Four spins coupled to two boson modes

X and Z are Pauli matrices, a string is a product of them, and a₁ and a₂ annihilate bosons. Enclose the lowest eigenvalue E₀ of
  (a) H = −Z₃Z₄ − 2X₁ − 2X₂ − X₃ − 4X₄ + a₁†a₁ + (a₁ + a₁†)(Z₁ + Z₂ + Z₃ + 2Z₄) + a₂†a₂ + (a₂ + a₂†)(Z₁ + 2Z₂ + Z₄)
  (b) H = −2Z₃Z₄ − 3X₁ − X₂ − 2X₃ − 3X₄ + a₁†a₁ + (a₁ + a₁†)(Z₁ + 2Z₂ + Z₃ + 2Z₄) + a₂†a₂ + (a₂ + a₂†)(−Z₁ + Z₂ + Z₄)
  (c) H = −2Z₃Z₄ − 4X₁ − 4X₂ − 2X₃ − X₄ + a₁†a₁ + (a₁ + a₁†)(Z₁ + 2Z₂ + Z₃ + Z₄) + 2a₂†a₂ + (a₂ + a₂†)(Z₁ + 2Z₂ + 2Z₄)
  (d) H = −Z₃Z₄ − 2X₁ − 4X₂ − 2X₃ − 2X₄ + a₁†a₁ + (a₁ + a₁†)(Z₁ + Z₂ + 2Z₃ + Z₄) + 2a₂†a₂ + (a₂ + a₂†)(−Z₁ + 2Z₂ + Z₄)

Bounds are rounded outwards (lower ones down, upper ones up). Percentages come from the rounded numbers as printed.

(a) A mode of frequency ω that couples to a spin operator Q has ωa†a + (a + a†)Q = ω(a + Q/ω)†(a + Q/ω) − Q²/ω. The first term is nonnegative, and is dropped. Here Q²/ω is
  (Z₁ + Z₂ + Z₃ + 2Z₄)²/1 = 7 + 2Z₁Z₂ + 2Z₁Z₃ + 4Z₁Z₄ + 2Z₂Z₃ + 4Z₂Z₄ + 4Z₃Z₄, for a₁
  (Z₁ + 2Z₂ + Z₄)²/1 = 6 + 4Z₁Z₂ + 2Z₁Z₄ + 4Z₂Z₄, for a₂
so H ≥ −13 + K, with K = −5Z₃Z₄ − 2X₁ − 2X₂ − X₃ − 4X₄ − 6Z₁Z₂ − 2Z₁Z₃ − 6Z₁Z₄ − 2Z₂Z₃ − 8Z₂Z₄. On any set of mutually anticommuting strings P, Σ⟨P⟩² ≤ 1, because the operator Σ⟨P⟩P has the mean Σ⟨P⟩² and squares to that same number. These inequalities can be added with weights. The weighted sets
  6 × {X₁, Z₁Z₂}
  2 × {X₃, Z₁Z₃}
  2 × {X₂, Z₂Z₃}
  6 × {X₄, Z₁Z₄}
  4 × {X₂, Z₂Z₄}
  4 × {X₄, Z₂Z₄}
  2 × {Z₃Z₄, X₃}
  3 × {Z₃Z₄, X₄}
add up to 5⟨Z₃Z₄⟩² + 6⟨X₁⟩² + 6⟨X₂⟩² + 4⟨X₃⟩² + 13⟨X₄⟩² + 6⟨Z₁Z₂⟩² + 2⟨Z₁Z₃⟩² + 6⟨Z₁Z₄⟩² + 2⟨Z₂Z₃⟩² + 8⟨Z₂Z₄⟩² ≤ 29. By Cauchy–Schwarz, with each squared coupling divided by its coefficient in that sum,
  ⟨K⟩² ≤ 29·(25/5 + 4/6 + 4/6 + 1/4 + 16/13 + 36/6 + 4/2 + 36/6 + 4/2 + 64/8) = 143927/156,
so E₀ ≥ −43.3745.

For an upper bound, give the spins (⟨Z⟩, ⟨X⟩) = (1, 0), (1, 0), (1, 0), (1, 0), so that ⟨Q⟩ is 5 for a₁ and 4 for a₂. A coherent state with a = −⟨Q⟩/ω adds −⟨Q⟩²/ω, and ⟨H⟩ = −1 − 25 − 16 = −42.

Hence −43.3745 ≤ E₀ ≤ −42, a gap of 3.3% of the trial energy's depth below the mean over all spin states with no bosons (at 0).

(b) Here Q²/ω is
  (Z₁ + 2Z₂ + Z₃ + 2Z₄)²/1 = 10 + 4Z₁Z₂ + 2Z₁Z₃ + 4Z₁Z₄ + 4Z₂Z₃ + 8Z₂Z₄ + 4Z₃Z₄, for a₁
  (−Z₁ + Z₂ + Z₄)²/1 = 3 − 2Z₁Z₂ − 2Z₁Z₄ + 2Z₂Z₄, for a₂
so H ≥ −13 + K, with K = −6Z₃Z₄ − 3X₁ − X₂ − 2X₃ − 3X₄ − 2Z₁Z₂ − 2Z₁Z₃ − 2Z₁Z₄ − 4Z₂Z₃ − 10Z₂Z₄. The weighted sets
  1 × {X₁, Z₁Z₂}
  1 × {X₁, Z₁Z₃}
  2 × {X₂, Z₂Z₃}
  1 × {X₁, Z₁Z₄}
  5 × {X₄, Z₂Z₄}
  3 × {Z₃Z₄, X₃}
add up to 3⟨Z₃Z₄⟩² + 3⟨X₁⟩² + 2⟨X₂⟩² + 3⟨X₃⟩² + 5⟨X₄⟩² + ⟨Z₁Z₂⟩² + ⟨Z₁Z₃⟩² + ⟨Z₁Z₄⟩² + 2⟨Z₂Z₃⟩² + 5⟨Z₂Z₄⟩² ≤ 13. By Cauchy–Schwarz,
  ⟨K⟩² ≤ 13·(36/3 + 9/3 + 1/2 + 4/3 + 9/5 + 4 + 4 + 4 + 16/2 + 100/5) = 22867/30,
so E₀ ≥ −40.6086.

For an upper bound, give the spins (⟨Z⟩, ⟨X⟩) = (0.96, 0.28), (1, 0), (0.96, 0.28), (1, 0), so that ⟨Q⟩ is 5.92 for a₁ and 1.04 for a₂. Then ⟨H⟩ = −2·0.96 − 3·0.28 − 2·0.28 − 35.0464 − 1.0816 = −39.448.

Hence −40.6086 ≤ E₀ ≤ −39.448, a gap of 2.9% of the trial energy's depth below the mean over all spin states with no bosons (at 0).

(c) Here Q²/ω is
  (Z₁ + 2Z₂ + Z₃ + Z₄)²/1 = 7 + 4Z₁Z₂ + 2Z₁Z₃ + 2Z₁Z₄ + 4Z₂Z₃ + 4Z₂Z₄ + 2Z₃Z₄, for a₁
  (Z₁ + 2Z₂ + 2Z₄)²/2 = 9/2 + 2Z₁Z₂ + 2Z₁Z₄ + 4Z₂Z₄, for a₂
so H ≥ −23/2 + K, with K = −4Z₃Z₄ − 4X₁ − 4X₂ − 2X₃ − X₄ − 6Z₁Z₂ − 2Z₁Z₃ − 4Z₁Z₄ − 4Z₂Z₃ − 8Z₂Z₄. The weighted sets
  3 × {X₁, Z₁Z₂}
  1 × {X₁, Z₁Z₃}
  1 × {X₂, Z₂Z₃}
  1 × {X₃, Z₂Z₃}
  1 × {X₁, Z₁Z₄}
  1 × {X₄, Z₁Z₄}
  4 × {X₂, Z₂Z₄}
  2 × {Z₃Z₄, X₃}
add up to 2⟨Z₃Z₄⟩² + 5⟨X₁⟩² + 5⟨X₂⟩² + 3⟨X₃⟩² + ⟨X₄⟩² + 3⟨Z₁Z₂⟩² + ⟨Z₁Z₃⟩² + 2⟨Z₁Z₄⟩² + 2⟨Z₂Z₃⟩² + 4⟨Z₂Z₄⟩² ≤ 14. By Cauchy–Schwarz,
  ⟨K⟩² ≤ 14·(16/2 + 16/5 + 16/5 + 4/3 + 1 + 36/3 + 4 + 16/2 + 16/2 + 64/4) = 13594/15,
so E₀ ≥ −41.6043.

For an upper bound, give the spins (⟨Z⟩, ⟨X⟩) = (−0.96, 0.28), (−1, 0), (−0.96, 0.28), (−1, 0), so that ⟨Q⟩ is −4.92 for a₁ and −4.96 for a₂. Then ⟨H⟩ = −2·(−0.96)·(−1) − 4·0.28 − 2·0.28 − 24.2064 − 0.5·24.6016 = −40.1072.

Hence −41.6043 ≤ E₀ ≤ −40.1072, a gap of 3.7% of the trial energy's depth below the mean over all spin states with no bosons (at 0).

(d) Here Q²/ω is
  (Z₁ + Z₂ + 2Z₃ + Z₄)²/1 = 7 + 2Z₁Z₂ + 4Z₁Z₃ + 2Z₁Z₄ + 4Z₂Z₃ + 2Z₂Z₄ + 4Z₃Z₄, for a₁
  (−Z₁ + 2Z₂ + Z₄)²/2 = 3 − 2Z₁Z₂ − Z₁Z₄ + 2Z₂Z₄, for a₂
so H ≥ −10 + K, with K = −5Z₃Z₄ − 2X₁ − 4X₂ − 2X₃ − 2X₄ − 4Z₁Z₃ − Z₁Z₄ − 4Z₂Z₃ − 4Z₂Z₄. The weighted sets
  4 × {X₁, Z₁Z₃}
  4 × {X₂, Z₂Z₃}
  1 × {X₄, Z₁Z₄}
  3 × {X₂, Z₂Z₄}
  1 × {X₄, Z₂Z₄}
  3 × {Z₃Z₄, X₃}
  2 × {Z₃Z₄, X₄}
add up to 5⟨Z₃Z₄⟩² + 4⟨X₁⟩² + 7⟨X₂⟩² + 3⟨X₃⟩² + 4⟨X₄⟩² + 4⟨Z₁Z₃⟩² + ⟨Z₁Z₄⟩² + 4⟨Z₂Z₃⟩² + 4⟨Z₂Z₄⟩² ≤ 18. By Cauchy–Schwarz,
  ⟨K⟩² ≤ 18·(25/5 + 4/4 + 16/7 + 4/3 + 4/4 + 16/4 + 1 + 16/4 + 16/4) = 2976/7,
so E₀ ≥ −30.6190.

For an upper bound, give the spins (⟨Z⟩, ⟨X⟩) = (−0.96, 0.28), (−0.96, 0.28), (−1, 0), (−0.96, 0.28), so that ⟨Q⟩ is −4.88 for a₁ and −1.92 for a₂. Then ⟨H⟩ = −(−1)·(−0.96) − 2·0.28 − 4·0.28 − 2·0.28 − 23.8144 − 0.5·3.6864 = −28.8576.

Hence −30.6190 ≤ E₀ ≤ −28.8576, a gap of 6.1% of the trial energy's depth below the mean over all spin states with no bosons (at 0).